The saturation field of the spin-(3/2, ½, ½, 3/2) Heisenberg chain of linked squares

Each cell n ∈ ℤ has spins aₙ, bₙ, cₙ and dₙ of lengths 3/2, ½, ½ and 3/2 (ħ = 1), and

H = H₀ − h Sᶻ_total, with H₀ = Σₙ [aₙ·bₙ + aₙ·cₙ + bₙ·dₙ + cₙ·dₙ − 1.5 dₙ·aₙ₊₁].

Bracket h_sat, the least h at which the polarized state is a ground state.

Upper bounds are rounded up.

The polarized state has ⟨H₀⟩ = 4 × 3/4 − 1.5 × 9/4 = −0.375 per cell. A magnon (one spin lowered by a step) of momentum k costs an eigenvalue of h + T, where the Hermitian matrix T has

T_aa = 1.25, T_bb = −3, T_cc = −3, T_dd = 1.25, T_ab = 0.5√3, T_ac = 0.5√3, T_ad = −2.25 e^(−ik), T_bc = 0, T_bd = 0.5√3, T_cd = 0.5√3.

With u = cos k, det(h + T) = (h − 3)(h³ − 0.5h² − 14h − 6.75u + 6.75). This is h(h − 3)(h − 4)(h + 3.5) at k = 0 and (h − 3)(h − 1)(h² + 0.5h − 13.5) at k = π. Over all k, the largest root in h occurs at k = 0. Below it a magnon lowers the energy, so h_sat ≥ h₁ = 4, where det(h + T) = −6.75(u − 1).

For each spin let ν = s − Sᶻ and β = S⁺/√(2s). Then, summing the quadratic form over sites, H = const + β†(h + T)β + V, with

V = Σₙ [ν(aₙ)ν(bₙ) + ν(aₙ)ν(cₙ) + ν(bₙ)ν(dₙ) + ν(cₙ)ν(dₙ) − 1.5 ν(dₙ)ν(aₙ₊₁) + (h + 1.25) ν(aₙ)(ν(aₙ) − 1)/3 + (h + 1.25) ν(dₙ)(ν(dₙ) − 1)/3].

At h = 4, with |A|² = A†A, β†(h + T)β = Σₙ [(1/4) |a⁺ₙ + 2b⁺ₙ + d⁺ₙ|² + (1/4) |a⁺ₙ + 2c⁺ₙ + d⁺ₙ|² + (3/4) |d⁺ₙ − a⁺ₙ₊₁|² + (1/2) |a⁺ₙ − d⁺ₙ|²]. Magnons attract through ν(dₙ)ν(aₙ₊₁), so h₁ might not suffice.

From above, H is the sum of the translates of

K = a₁·b₁ + a₁·c₁ + b₁·d₁ + c₁·d₁ − (3/2) d₁·a₂ − h[(1/2) (aᶻ₁ + aᶻ₂) + bᶻ₁ + cᶻ₁ + dᶻ₁],

whose polarized state lies below all its states with 1, 2, 3 and 4 magnons beyond h ≈ 4.516, 3.819, 2.961 and 2.347 respectively (no larger number needs more than the highest of these), so h_sat ≤ 4.516. Adding to K the best terms that cancel between translates gives 4.00001.

So 4 ≤ h_sat ≤ 4.00001, which is within 0.00001 of h₁. The upper bound comes from K with the best terms added, by a separate certificate that is not printed.

With coupling g on dₙ·aₙ₊₁, the cluster a₁…c₂ confirms each h₁ as h_sat to 0.00001:

g | h₁ | reached at
each of −0.375, −0.75, −2.25, −3 and −4.5 | 4 | k = 0